Is Seidl's plan optimal for three particles with a Gaussian repulsion?

On a continuous line, the unit cells from x = 0 to 6 have constant densities ρ = A 0.3, B 0.7, C 0.9, D 0.7, E 0.3, F 0.1. Pairs at distance d repel with w = exp(−d²/2.25). V is the least mean repulsion of any plan, a joint distribution of the 3 positions with density ρ.

Bounds on V are rounded outwards (lower ones down, upper ones up), and percentages come from the printed numbers. Numbers after “at least” are rounded down, and those after “within” up, as is the constant κ.

With ∫xρ = 7.8 and ∫x²ρ = 25.20, the mean d² of a pair is at most (25.20 − 60.84/3) = 4.92, which would need a fixed centre of mass. As w is falling and convex in d², V ≥ 0.336.

The running totals of ρ are 0.3, 1, 1.9, 2.6, 2.9, 3. Seidl's plan puts particles where they reach t, t + 1 and t + 2, for t uniform in (0, 1), moving linearly through
t | positions | repulsion, at the unrounded positions
0 | 0, 2, 3.14 | 0.741
0.3 | 1, 2.33, 3.57 | 1.013
0.6 | 1.43, 2.67, 4 | 1.013
0.9 | 1.86, 3, 5 | 0.741
1 | 2, 3.14, 6 | 0.587
Integrating over t gives V ≤ 0.883726. The plan would be optimal if w were convex in d, but w is concave below d ≈ 1.06. The tangent at d = 1.69 stays under w down to 0, and using it on that stretch makes w convex and gives V ≥ 0.835176. The two differ because neighbours come within 1.15.

A plan on cell centres becomes a continuous one, with the same distances, when all particles slide together across their cells. This one gives V ≤ 0.967:
probability | cells | d | repulsion, rounded
0.3 | ACD | 2, 3, 1 | 0.1690 + 0.0183 + 0.6412 = 0.8285
0.3 | BCD | 1, 2, 1 | 0.6412 + 0.1690 + 0.6412 = 1.4514
0.3 | BCE | 1, 3, 2 | 0.6412 + 0.0183 + 0.1690 = 0.8285
0.1 | BDF | 2, 4, 2 | 0.1690 + 0.0008 + 0.1690 = 0.3388

For a lower bound, take any plan and round each coordinate up or down at random, independently and without bias, to a mesh of spacing h. That adds a variance of h²/6 on average, so if w″ ≤ κ the repulsion rises by at most κh²/6 for each pair, or κh²/2 in all. Here w″ peaks at d² = 3.375, and κ = 0.397 suffices. Whatever the plan, each cell's weight goes equally to its ends, giving node occupations m. So for any potential u on the nodes, the rounded plan costs at least the mesh bound, Σmu + min(repulsion − Σu), minimized over all their configurations. For h = 1, with an optimal u rounded:
x = 0, 1, 2, 3, 4, 5, 6: m = 0.15, 0.5, 0.8, 0.8, 0.5, 0.2, 0.05; u = 0.168, 0.678, 1.187, 1.187, 0.678, 0.168, 0
Rounded down, Σmu is 2.636 and the minimum is −1.7145, with particles at 1, 2 and 4.

Finer meshes, with upper bounds from sliding plans across cells of side h (the best of which stands for V in gap/V), give
h | nodes | mesh bound | κh²/2, rounded up | V ≥ | V ≤ | gap/V | time
1 | 7 | 0.921 | 0.199 | 0.722 | 0.967 | 28% | <0.01 s
1/2 | 13 | 0.889 | 0.050 | 0.839 | 0.909 | 7.9% | <0.01 s
1/4 | 25 | 0.8847 | 0.0125 | 0.8722 | 0.8894 | 1.9% | <0.01 s
1/8 | 49 | 0.8841 | 0.0032 | 0.8809 | 0.8853 | 0.50% | 0.02 s
1/16 | 97 | 0.88379 | 0.00078 | 0.88301 | 0.88409 | 0.12% | 0.09 s
1/32 | 193 | 0.883741 | 0.000194 | 0.883547 | 0.883822 | 0.031% | 0.4 s

The best of these bounds are 0.883547 ≤ V ≤ 0.883726, so Seidl's plan is within 0.021%, but not proved optimal. Changing the range in w = exp(−d²/s), and taking the better of the mesh h = 1/16 and the bounds from Seidl's plan:
s | V ≥ | V ≤ | Seidl's plan | which is
0.25 | 0.003575 | 0.003576 | 0.003576 | optimal, as the tangent at d = 0.57 leaves w unchanged at all its distances
1 | 0.3325 | 0.3326 | 0.3326 | optimal, as the tangent at d = 1.13 leaves w unchanged at all its distances
6.25 | 1.6767 | 1.6774 | 1.7248 | too high by at least 2.8%
20.25 | 2.4231 | 2.4236 | 2.4738 | too high by at least 2.0%